Effective mass along ∇z from the ground state's density, in a body-centred tetragonal lattice with space group I4mm

In the infinite continuum, H = −∇² + (∇²√ρ)/√ρ has ground state √ρ, where

ρ = 1 + 0.2 C₁ + 0.4 C₂
C₁ = cos x sin z + cos y sin z
C₂ = sin 2z

The coordinates are the phases of the reciprocal basis vectors, in which ∇² = ∂x² + ∂y² + 1.5∂z². For small k along ∇z the lowest band is φ|k|². Bound φ = m/m*, which is also a mean-field condensate's superfluid fraction at this density.

Bounds are rounded outwards (lower ones down, upper ones up). Percentages come from the printed numbers.

For periodic u, the state √ρ exp(iκ(z + u)) has energy κ²J, where J = ⟨ρ|∇(z + u)|²⟩ is a mean over the cell. The best u is exact to order κ², so φ = min J/1.5. Subdividing the cell proves 0.29 ≤ ρ ≤ 1.71, so φ ≥ 0.29. By Cauchy–Schwarz, any conserved current also gives a lower bound. A uniform one gives φ ≥ 1/⟨1/ρ⟩ ≥ 0.88, and straight streamlines (Leggett) the mean of each line's harmonic mean, φ ≥ 0.88. At fixed z, ρ averages to 1 + 0.4 sin 2z, so the best u(z) gives the harmonic mean of that, φ ≤ 0.917.

Any u has a residual r = ∇·ρ∇(z + u), and correcting it would lower J by exactly ⟨r (−∇·ρ∇)⁻¹ r⟩. Replacing ρ there by its extremes puts the minimum between J − R/0.29 and J − R/1.71, where R = ⟨r (−∇²)⁻¹ r⟩. These eight waves are needed, with −∇²f = tf:

wave | t | mean square
f₁ = cos x cos z + cos y cos z | 2.5 | 1/2
f₂ = cos 2z | 6 | 1/2
f₃ = cos x sin z + cos y sin z | 2.5 | 1/2
f₄ = sin 2z | 6 | 1/2
f₅ = cos x cos y sin 2z | 8 | 1/8
f₆ = cos 2x sin 2z + cos 2y sin 2z | 10 | 1/2
f₇ = cos x sin 3z + cos y sin 3z | 14.5 | 1/2
f₈ = sin 4z | 24 | 1/2

∇z·∇C₁ = 1.5 f₁ and ∇z·∇C₂ = 3 f₂. So u = 0 has r = 0.3 f₁ + 1.2 f₂ and R = 0.3²×(1/2)/2.5 + 1.2²×(1/2)/6 ≈ 0.1380, giving 0.682 ≤ φ ≤ 0.947, which gains nothing from below. Next vary u in f₁ and f₂.

−∇·(C₁∇f₁) = (3/2) f₄ + 4 f₅ + (5/4) f₆
−∇·(C₂∇f₁) = −(1/4) f₃ + (11/4) f₇
−∇·(C₁∇f₂) = −(3/2) f₃ + (9/2) f₇
−∇·(C₂∇f₂) = 6 f₈

With coefficients c₁ and c₂, J = 1.5 − 0.3 c₁ − 1.2 c₂ + 1.25 c₁² + 3 c₂². Near its minimum, u = 0.12 f₁ + 0.2 f₂ has J ≈ 1.3620 and
r = 0.072 f₃ − 0.036 f₄ − 0.096 f₅ − 0.03 f₆ − 0.312 f₇ − 0.48 f₈.
Then R ≈ 0.00949 (its largest parts being 51% from f₈, 35% from f₇ and 11% from f₃), so 0.886 ≤ φ ≤ 0.905. The best u has the symmetry of ∇z·∇ρ, and all such waves up to a cutoff give:

symmetrized waves in u | J/1.5 ≤ | φ ≥ | φ ≤ | width/(1 − φ) | time
6 with t ≤ 6 | 0.908 | 0.887 | 0.904 | 17% | 5 ms
16 with t ≤ 10.5 | 0.908 | 0.887 | 0.904 | 17% | 1 ms
39 with t ≤ 24 | 0.9010 | 0.8992 | 0.9007 | 1.5% | 1 ms
90 with t ≤ 42.5 | 0.90058 | 0.89987 | 0.90046 | 0.59% | 6 ms
203 with t ≤ 80 | 0.900345 | 0.900296 | 0.900337 | 0.041% | 9 ms
452 with t ≤ 146 | 0.9003280 | 0.9003242 | 0.9003273 | 0.0031% | 23 ms
664 with t ≤ 186.5 | 0.90032664 | 0.90032630 | 0.90032658 | 0.00028% | 42 ms

So 1.11070807 ≤ m*/m ≤ 1.11070842. Second order in ρ − 1 gives 1 − 0.1380/1.5, which is provably too high, by about 7.7% of 1 − φ. Along ∇x, φ lies in [0.9957, 0.9958], so that direction is lighter.

Changing the modulation gives:

ρ | second order | certified φ
1 + 0.1 C₁ + 0.2 C₂ | 0.9770 | [0.9765, 0.9766]
1 + 0.4 C₂ | 0.9200 | [0.9165, 0.9166]
1 + 0.2 C₁ | 0.9880 | [0.9877, 0.9878]